The best order of 6 unequal ions in a linear harmonic trap

6 classical particles move on the x axis: 1 of kind A (charge q = 1, trap energy 1.5x²), 3 of kind B (charge q = 4, trap energy x²) and 2 of kind C (charge q = 4, trap energy 2x²). A pair at distance r adds qq′/r. Find the order in the ground state, and enclose its energy E₀.

Bounds, including the cost of other orders, are rounded outwards (lower ones down, upper ones up), and the closest rival's energy down and its slack up. Percentages come from the printed bounds.

Clusters first. Write each trap energy as kx²/2. The k total 17, so Lagrange's identity bounds the trap energy below by Σ_pairs kk′r²/34, and each pair can be minimized alone.
pair | number | energy | best r | minimum
AB | 3 | (3/17)r² + 4/r | 2.246 | 2.6712
AC | 2 | (6/17)r² + 4/r | 1.783 | 3.3654
BB | 3 | (2/17)r² + 16/r | 4.082 | 5.8800
BC | 6 | (4/17)r² + 16/r | 3.24 | 7.4083
CC | 1 | (8/17)r² + 16/r | 2.571 | 9.3339
So E₀ ≥ 86.16. The sum of a triple's three such pair energies has the minimum (certified as below) BAB 11.248 (×3), BAC 13.598 (×6), CAC 16.476 (×1), BBB 19.681 (×1), BCB 21.662 (×6), BCC 26.016 (×3). Each pair lies in 4 triples, and dividing the total by 4 gives E₀ ≥ 89.87. The 15 clusters of 4, divided by 6, give 95.66. The 6 clusters of 5, divided by 4, give 99.93.

In a fixed order each pair energy is convex in x′ − x, so it lies above its tangent at trial positions, a constant force qq′/r². The particles then decouple. With G the net force on one from the others, minimizing kx²/2 − Gx gives E ≥ E_trial − Σ (kx − G)²/(2k) for that whole order. Take BBCACB at −3.82, −2.05, −0.5, 0.42, 1.44, 3.36. For each later particle, a row gives the distance, the pair energy and the force on that particle.
B₁ | 1.77, 9.03955, 5.107 | 3.32, 4.81928, 1.452 | 4.24, 0.9434, 0.222 | 5.26, 3.04183, 0.578 | 7.18, 2.22841, 0.31
B₂ | 1.55, 10.32258, 6.66 | 2.47, 1.61943, 0.656 | 3.49, 4.58453, 1.314 | 5.41, 2.95749, 0.547
C₃ | 0.92, 4.34783, 4.726 | 1.94, 8.24742, 4.251 | 3.86, 4.14508, 1.074
A₄ | 1.02, 3.92157, 3.845 | 2.94, 1.36054, 0.463
C₅ | 1.92, 8.33333, 4.34
particle | G | kx | slack
B₁ | −7.669 | −7.64 | 0.00021
B₂ | −4.07 | −4.1 | 0.00023
C₃ | −1.939 | −2 | 0.00047
A₄ | 1.296 | 1.26 | 0.00022
C₅ | 5.648 | 5.76 | 0.0016
B₆ | 6.734 | 6.72 | 4.9×10⁻⁵
The rows' pair energies sum to 20.07247 + 19.48403 + 16.74033 + 5.28211 + 8.33333, and the trap adds 34.99630. The minimum for BBCACB is therefore in [104.9057, 104.9086].

trial for BBCACB | lower | upper | gap/E₀
equal spacing 1.4 from −3.7, matched to the equilibrium | 77 | 110 | 31%
equilibrium rounded to 0.1 | 104.64 | 104.96 | 0.31%
equilibrium rounded to 0.01 | 104.9057 | 104.9086 | 0.0028%
equilibrium rounded to 0.001 | 104.908130 | 104.908162 | 3.1×10⁻⁵%
Measured from the final upper bound, the cluster bounds leave 18%, 14%, 8.8% and 4.7%.

The closest rival, BBACCB, taken at −3.71, −1.92, −0.78, 0.12, 1.55, 3.46, has the unbalanced forces −0.02, 0.029, −0.014, 0.135, −0.118, −0.013, so it can't go below its energy less its slack, 105.320 − 0.005 = 105.315. Certifying all 30 orders (up to reflection) at their equilibria, in interval arithmetic, took 0.03 s. The table has the lowest 14 and the highest two.
rank | order | spacings | E, at least
1 | BBCACB | 1.77, 1.55, 0.92, 1.01, 1.92 | 104.908156
2 | BBACCB | 1.79, 1.14, 0.90, 1.42, 1.91 | 105.320
3 | BACCBB | 1.55, 0.86, 1.37, 1.55, 1.76 | 107.67
4 | BCABCB | 1.91, 1.00, 0.89, 1.37, 1.88 | 108.23
5 | BABCCB | 1.51, 0.80, 1.37, 1.41, 1.90 | 110.35
6 | BACBCB | 1.55, 0.85, 1.33, 1.36, 1.87 | 111.24
7 | BBCABC | 1.76, 1.54, 0.91, 0.99, 1.43 | 112.09
8 | BBACBC | 1.78, 1.14, 0.88, 1.41, 1.42 | 112.77
9 | BBBACC | 1.73, 1.49, 0.94, 0.94, 1.51 | 112.91
10 | BBABCC | 1.76, 1.12, 0.85, 1.33, 1.48 | 114.44
11 | BBBCAC | 1.72, 1.48, 1.37, 0.85, 1.14 | 114.70
12 | BBCBAC | 1.74, 1.53, 1.34, 0.81, 1.12 | 115.16
13 | BCBABC | 1.87, 1.35, 0.89, 0.98, 1.41 | 115.67
14 | BCABBC | 1.90, 0.99, 0.86, 1.37, 1.38 | 116.04
29 | ABBBCC | 0.70, 1.32, 1.31, 1.29, 1.45 | 130.80
30 | ACBBBC | 0.78, 1.24, 1.29, 1.33, 1.34 | 133.19
The first equilibrium's energy is at most 104.908157. So 104.908156 ≤ E₀ ≤ 104.908157, and the ground state is BBCACB. Any inequivalent order costs at least 0.41 more, about 0.39% of E₀.